Ising model on the stacked triangular lattice, with J₁, J₂, J₃, J₄, J₅ and J₆

The infinite stacked triangular lattice consists of the integer points (x, y, z), with metric R² = x² + xy + y² + 2z². Each site has a spin σ = ±1, and H = Σ J σᵢσⱼ, counting each pair once, with couplings labelled by symmetry class.

class | R² | example | pairs per site
1 | 1 | (0,0,0) to (1,0,0) | 3
2 | 2 | (0,0,0) to (0,0,1) | 1
3 | 3 | (0,0,0) to (1,0,1), Δz = ±1 | 6
4 | 4 | (0,0,0) to (2,0,0) | 3
5 | 5 | (0,0,0) to (1,1,1) | 6
6 | 6 | (0,0,0) to (2,0,1) | 6

Bound the ground-state energy per site, E₀, for (J₁, J₂, J₃, J₄, J₅, J₆) = (4, 2, 1, 1, 1, 1), (−10, 8, 1, 5, 3, −4), (6, −3, 2, 2, 1, 1), (10, 1, −3, 1, −1, −1) and (6, −3, −1, 1, 1, 1).

With spatial averages C = ⟨σᵢσⱼ⟩, the energy per site is E = 3J₁C₁ + J₂C₂ + 6J₃C₃ + 3J₄C₄ + 6J₅C₅ + 6J₆C₆. An inequality that holds in every state of a small cluster can be averaged over all the cluster's symmetry images. That makes it a linear constraint on these moments in any configuration, periodic or not. Below, a, b, c, … are the values on a cluster's sites, in order, and brackets give the classes of their pairs. Each step adds a constraint that the last optimum violates, and minimizes E again. The steps were picked from a wider search, with the final certificate known.

For (4, 2, 1, 1, 1, 1), E = 12C₁ + 2C₂ + 6C₃ + 3C₄ + 6C₅ + 6C₆. Term by term, E ≥ −35 at the moments (C₁, C₂, C₃, C₄, C₅, C₆) = (−1, −1, −1, −1, −1, −1).
On the right triangle a (0,0,0), b (0,1,0), c (2,0,1) [ab in class 1; bc in 5; ac in 6], ⟨(a+b+c)²⟩ = 3 + 2C₁ + 2C₅ + 2C₆ ≥ 1, as the sum is odd, so L₁ = 1 + C₁ + C₅ + C₆ ≥ 0. It was −2 at the last optimum; now linear programming gives E ≥ −23 at (−1, −1, −1, −1, −1, 1).
On the triangle a (0,0,0), b (0,1,0), c (1,0,1) [ab in 1; ac, bc in 3], (a+b+c)² ≥ 1 gives L₂ = 1 + C₁ + 2C₃ ≥ 0. It was −2; now E ≥ −17 at (−1, −1, 0, −1, −1, 1).
On (0,0,0), (1,0,0), (0,1,0) [all pairs in class 1], (a+b+c)² ≥ 1 gives L₃ = 1 + 3C₁ ≥ 0. It was −2; now E ≥ −15 at (−1/3, −1, −1/3, −1, −1, 1/3).
On (0,0,0), (2,0,0), (0,0,1) [ac in 2; ab in 4; bc in 6], (a+b+c)² ≥ 1 gives L₄ = 1 + C₂ + C₄ + C₆ ≥ 0. It was −2/3; now E ≥ −41/3 at (−1/3, −1/3, −1/3, −1, −1, 1/3).
On (0,0,0), (2,0,0), (0,1,1) [ac in 3; ab in 4; bc in 5], (a+b+c)² ≥ 1 gives L₅ = 1 + C₃ + C₄ + C₅ ≥ 0. It was −4/3; now E ≥ −12 at (−1/3, −1, −1/3, 0, −2/3, 0).
On (0,0,0), (1,0,0), (0,0,1) [ab in 1; ac in 2; bc in 3], (a+b+c)² ≥ 1 gives L₆ = 1 + C₁ + C₂ + C₃ ≥ 0. It was −2/3; now E ≥ −35/3 at (−1/3, −1/3, −1/3, −1/3, −1/3, −1/3).
On a (0,−1,0), b (−1,0,0), c (0,0,0), d (1,0,1), e (0,1,1) [ab, ac, bc, de in 1; cd, ce in 3; ad, be in 5; ae, bd in 6], ⟨(a+b+c+d+e)²⟩ = 5 + 8C₁ + 4C₃ + 4C₅ + 4C₆ ≥ 1, so L₇ = 1 + 2C₁ + C₃ + C₅ + C₆ ≥ 0. It was −2/3; now E ≥ −9 at (−1/3, −1, 1/3, −1/3, −1, 1/3).
The certificate is E + 9 = L₃ + (3/2)L₄ + (3/2)L₅ + (9/2)L₇ + (1/2)(1 + C₂), in which no term is negative. From above, a search of periodic cells suggests σ = −1 only where 2x − 2y + 3z ≡ 0, 1, 2 mod 6 (6-site cell). Per cell 12 of 18, 6 of 6, 12 of 36, 12 of 18, 36 of 36 and 12 of 36 pairs are antiparallel, which matches the optimum, so E₀ = −9.
Relative to the ordering energy (a uniformly random configuration’s energy minus this one’s), 9, the gap went 289%, 156%, 89%, 67%, 52%, 33%, 30%, 0, and dropping one constraint reopens it to 22% (L₃), 22% (L₄), 15% (L₅) or 30% (L₇). For general couplings the multipliers are J₁ − 2J₃ + J₄ − 2J₆ on L₃, (3J₄ − 6J₅ + 6J₆)/2 on L₄, (3J₄ + 6J₅ − 6J₆)/2 on L₅, 6J₃ − 6J₅ on L₆, (6J₅ + 6J₆ − 3J₄)/2 on L₇ and (2J₂ − 12J₃ − 3J₄ + 18J₅ − 6J₆)/2 on (1 + C₂). Varying J₅ alone, the proof holds for 17/18 ≤ J₅ ≤ 1.

For (−10, 8, 1, 5, 3, −4), E = −30C₁ + 8C₂ + 6C₃ + 15C₄ + 18C₅ − 24C₆. With L₁ to L₇, E ≥ −89 at (1, −1, 1, −1, −1, 1).
On the sites of L₁, (b+c−a)² ≥ 1 gives L₈ = 1 − C₁ + C₅ − C₆ ≥ 0. It was −2; now E ≥ −65 at (1, −1, −1, −1, 1, 1).
On (0,0,0), (1,0,0), (2,0,1) [ab in 1; bc in 3; ac in 6], (b+c−a)² ≥ 1 gives L₉ = 1 − C₁ + C₃ − C₆ ≥ 0. It was −2; now E ≥ −53 at (1, −1, 1, −1, 1, 1).
On (0,0,0), (2,0,0), (0,2,0) [all pairs in class 4], (a+b+c)² ≥ 1 gives L₁₀ = 1 + 3C₄ ≥ 0. It was −2; now E ≥ −43 at (1, −1, 1/3, −1/3, 1/3, 1/3).
On (0,0,0), (1,0,0), (2,0,0) [ab, bc in 1; ac in 4], (a−b+c)² ≥ 1 gives L₁₁ = 1 − 2C₁ + C₄ ≥ 0. It was −4/3; now E ≥ −39 at (1/3, −1, −1/3, −1/3, −1/3, 1/3).
On a (0,0,0), b (0,1,0), c (0,2,0), d (1,0,1), e (2,0,1) [ab, bc, de in 1; ad, bd in 3; ac in 4; be, cd in 5; ae, ce in 6], ⟨(a−b+c+d−e)²⟩ = 5 − 6C₁ + 2C₄ + 4C₅ − 4C₆ ≥ 1, so L₁₂ = 2 − 3C₁ + C₄ + 2C₅ − 2C₆ ≥ 0. It was −2/3; now E ≥ −34 at (0, −1, 0, −1/3, 1/6, 1).
On (0,0,0), (0,2,0), (2,0,1) [ab in 4; ac, bc in 6], (a+b−c)² ≥ 1 gives L₁₃ = 1 + C₄ − 2C₆ ≥ 0. It was −4/3; now E ≥ −33 at (1/3, −1, −1/3, −1/3, 0, 1/3).
The certificate is E + 33 = (3/2)L₆ + (9/2)L₉ + (7/4)L₁₀ + 9L₁₂ + (3/4)L₁₃ + (13/2)(1 + C₂). Take σ = −1 only where x − y + 4z ≡ 0, 1, 2, 3 mod 8 (8-site cell). Per cell 8 of 24, 8 of 8, 32 of 48, 16 of 24, 24 of 48 and 16 of 48 pairs are antiparallel, which matches the optimum, so E₀ = −33.
Relative to the ordering energy, 33, the gap went 170%, 97%, 61%, 30%, 18%, 3.0%, 0, and dropping one constraint reopens it to 1.2% (L₆), 6.1% (L₉), 18% (L₁₂) or 3.0% (L₁₃). Dropping just L₁₀ costs nothing. The simpler choice of σ = −1 only where 2x − 2y + 3z ≡ 0, 1, 2 mod 6 (6-site cell) has moments (−1/3, −1, 1/3, −1/3, −1, 1/3), so the certificate's nonzero term is L₉ = 4/3, and it lies (9/2)·(4/3) = 6 above the lower bound.

For (6, −3, 2, 2, 1, 1), E = 18C₁ − 3C₂ + 12C₃ + 6C₄ + 6C₅ + 6C₆. With L₁ to L₁₃, E ≥ −15 at (−1/3, 1, −1/3, −1/3, −1/3, 1/3).
The certificate is E + 15 = 3L₂ + L₃ + 6L₇ + 2L₁₀ + 3(1 − C₂). Take σ = −1 only where x − y ≡ 0, 1 mod 4 (4-site cell). Per cell 8 of 12, 0 of 4, 16 of 24, 8 of 12, 8 of 24 and 16 of 24 pairs are antiparallel, and the moments are (−1/3, 1, −1/3, −1/3, 1/3, −1/3), so E₀ = −15.
Relative to the ordering energy, 15, dropping one constraint reopens the gap to 27% (L₂), 13% (L₃), 27% (L₇) or 27% (L₁₀). The simpler choice of σ = +1 only where x − y ≡ 0 mod 3 (3-site cell) has moments (−1/3, 1, −1/3, −1/3, 1, −1/3), so the certificate's nonzero term is L₇ = 2/3, and it lies 6·(2/3) = 4 above the lower bound.

For (10, 1, −3, 1, −1, −1), E = 30C₁ + C₂ − 18C₃ + 3C₄ − 6C₅ − 6C₆. With L₁ to L₁₃, E ≥ −38 at (−1/3, −1, 1, −1/3, 1, 1/3).
On the sites of L₂, (a+b−c)² ≥ 1 gives L₁₄ = 1 + C₁ − 2C₃ ≥ 0. It was −4/3; now E ≥ −26 at (−1/3, −1, 1/3, −1/3, 1, 1/3).
On (0,0,0), (1,0,0), (1,1,1) [ab in 1; bc in 3; ac in 5], (a+b−c)² ≥ 1 gives L₁₅ = 1 + C₁ − C₃ − C₅ ≥ 0. It was −2/3; now E ≥ −22 at (−1/3, −1, 1/3, −1/3, 1/3, 1/3).
On the sites of L₇, ⟨(a+b+c−d−e)²⟩ = 5 + 8C₁ − 4C₃ − 4C₅ − 4C₆ ≥ 1, so L₁₆ = 1 + 2C₁ − C₃ − C₅ − C₆ ≥ 0. It was −2/3; now E ≥ −18 at (−1/3, −1, 1/3, −1/3, −1/3, 1/3).
The certificate is E + 18 = 4L₃ + L₁₀ + 6L₁₄ + 6L₁₆ + (1 + C₂). Take σ = −1 only where 2x + y + 2z ≡ 0, 1 mod 4 (4-site cell). Per cell 8 of 12, 4 of 4, 8 of 24, 8 of 12, 16 of 24 and 8 of 24 pairs are antiparallel, which matches the optimum, so E₀ = −18.
Relative to the ordering energy, 18, the gap went 111%, 44%, 22%, 0, and dropping one constraint reopens it to 9.7% (L₃), 5.6% (L₁₀), 44% (L₁₄) or 22% (L₁₆). For general couplings the multipliers are J₁ + J₃ + 3J₅ on L₃, 6J₆ − 6J₅ on L₄, J₄ + 2J₅ − 2J₆ on L₁₀, 3J₅ − 3J₃ on L₁₄, −6J₅ on L₁₆ and J₂ + 6J₅ − 6J₆ on (1 + C₂). Varying J₂ alone, the proof holds for J₂ ≥ 0.

For (6, −3, −1, 1, 1, 1), E = 18C₁ − 3C₂ − 6C₃ + 3C₄ + 6C₅ + 6C₆. With L₁ to L₁₆, E ≥ −16 at (−1/3, 1, 1/3, −1/3, −1, 1/3).
On the sites of L₆, (a+b−c)² ≥ 1 gives L₁₇ = 1 + C₁ − C₂ − C₃ ≥ 0. It was −2/3; now E ≥ −14 at (−1/3, 1/3, 1/3, −1/3, −1, 1/3).
On a (0,0,0), b (1,0,0), c (0,1,0), d (0,0,1), e (1,0,1) [ab, ac, bc, de in 1; ad, be in 2; ae, bd, cd, ce in 3], ⟨(a+b+c−d−e)²⟩ = 5 + 8C₁ − 4C₂ − 8C₃ ≥ 1, so L₁₈ = 1 + 2C₁ − C₂ − 2C₃ ≥ 0. It was −2/3; now E ≥ −12 at (−1/3, −1/3, 1/3, −1/3, −1, 1/3).
On a (0,0,0), b (1,0,0), c (0,1,0), d (1,1,0), e (1,−1,1), f (1,0,1), g (2,0,1), k (0,1,1) [ab, ac, bc, bd, cd, ef, fg, fk in 1; bf, ck in 2; ae, af, ak, be, bg, bk, cf, df, dg, dk in 3; ad, eg, ek, gk in a further class 3′, with R² = 3; ce, cg in 5; ag, de in 6], ⟨(a+b+2c+d+e−f+g−k)²⟩ = 11 + 14C₁ − 6C₂ − 6C₃ + 8C₅ + 4C₆ ≥ 1, so L₁₉ = 5 + 7C₁ − 3C₂ − 3C₃ + 4C₅ + 2C₆ ≥ 0. It was −2/3, but (−1/3, −1/3, 1/3, −1/3, −2/3, 0) still reaches −12.
On a (1,−1,0), b (0,0,0), c (1,0,0), d (0,1,0), e (0,0,1), f (1,0,1), g (2,0,1), k (0,1,1) [ab, ac, bc, bd, cd, ef, ek, fg, fk in 1; be, cf, dk in 2; ae, af, bf, bk, ce, cg, ck, de, df in 3; ad, gk in 3′; eg in 4; ag, ak, dg in 5; bg in 6], ⟨(a+2b+c+d−e−f+g−k)²⟩ = 11 + 20C₁ − 8C₂ − 18C₃ − 2C₄ + 2C₅ + 4C₆ ≥ 1, so L₂₀ = 5 + 10C₁ − 4C₂ − 9C₃ − C₄ + C₅ + 2C₆ ≥ 0. It was −1/3; now E ≥ −130/11 at (−1/3, −13/33, 1/3, −1/3, −25/33, 1/11).
On a (1,−1,0), b (0,0,0), c (1,0,0), d (0,1,0), e (2,0,1) [ab, ac, bc, bd, cd in 1; ce in 3; ad in 3′; ae, de in 5; be in 6], ⟨(a+b+c+d+e)²⟩ = 5 + 10C₁ + 2C₃ + 4C₅ + 2C₆ + 2C₃′ ≥ 1, so 2 + 5C₁ + C₃ + 2C₅ + C₆ + C₃′ ≥ 0. On a (0,0,0), b (1,0,0), c (2,0,0), d (1,0,1), e (0,2,1) [ab, bc in 1; bd in 2; ad, cd in 3; de in 3′; ac in 4; be in 5; ae, ce in 6], ⟨(a+b+c−d+e)²⟩ = 5 + 4C₁ − 2C₂ − 4C₃ + 2C₄ + 2C₅ + 4C₆ − 2C₃′ ≥ 1, so 2 + 2C₁ − C₂ − 2C₃ + C₄ + C₅ + 2C₆ − C₃′ ≥ 0. Adding these two cancels C₃′ and leaves L₂₁ = 4 + 7C₁ − C₂ − C₃ + C₄ + 3C₅ + 3C₆ ≥ 0. It was −20/33; now E ≥ −32/3 at (−1/3, −1/3, 1/3, −1/3, −7/9, 1/3).
The certificate is E + 32/3 = (1/3)L₃ + (1/3)L₁₀ + L₁₄ + L₁₈ + 2L₂₁. Take σ = −1 only at (0,0,0), (2,0,0), (0,1,0), (0,0,1), (1,0,1), (0,2,1), with periods (1,1,0), (0,0,2), (3,−3,0) (12-site cell). Per cell 24 of 36, 8 of 12, 24 of 72, 24 of 36, 64 of 72 and 24 of 72 pairs are antiparallel, which matches the optimum, so E₀ = −32/3.
Relative to the ordering energy, 32/3, the gap went 50%, 31%, 13%, 13%, 11%, 0, and dropping one constraint reopens it to 1.3% (L₃), 4.2% (L₁₀), 5.3% (L₁₄), 0.57% (L₁₈) or 11% (L₂₁). For general couplings the multipliers are (3J₁ + J₂ + 3J₃ − 11J₅)/3 on L₃, (3J₄ − 5J₅ + 3J₆)/3 on L₁₀, 3J₅ − 3J₆ on L₁₃, J₂ − 3J₃ + J₅ on L₁₄, −J₂ − 2J₅ on L₁₈ and 2J₅ on L₂₁. Varying J₃ alone, the proof holds for −4/3 ≤ J₃ ≤ −2/3.

The searches whose results were kept took 0.2 s, with candidate clusters and inequalities already listed.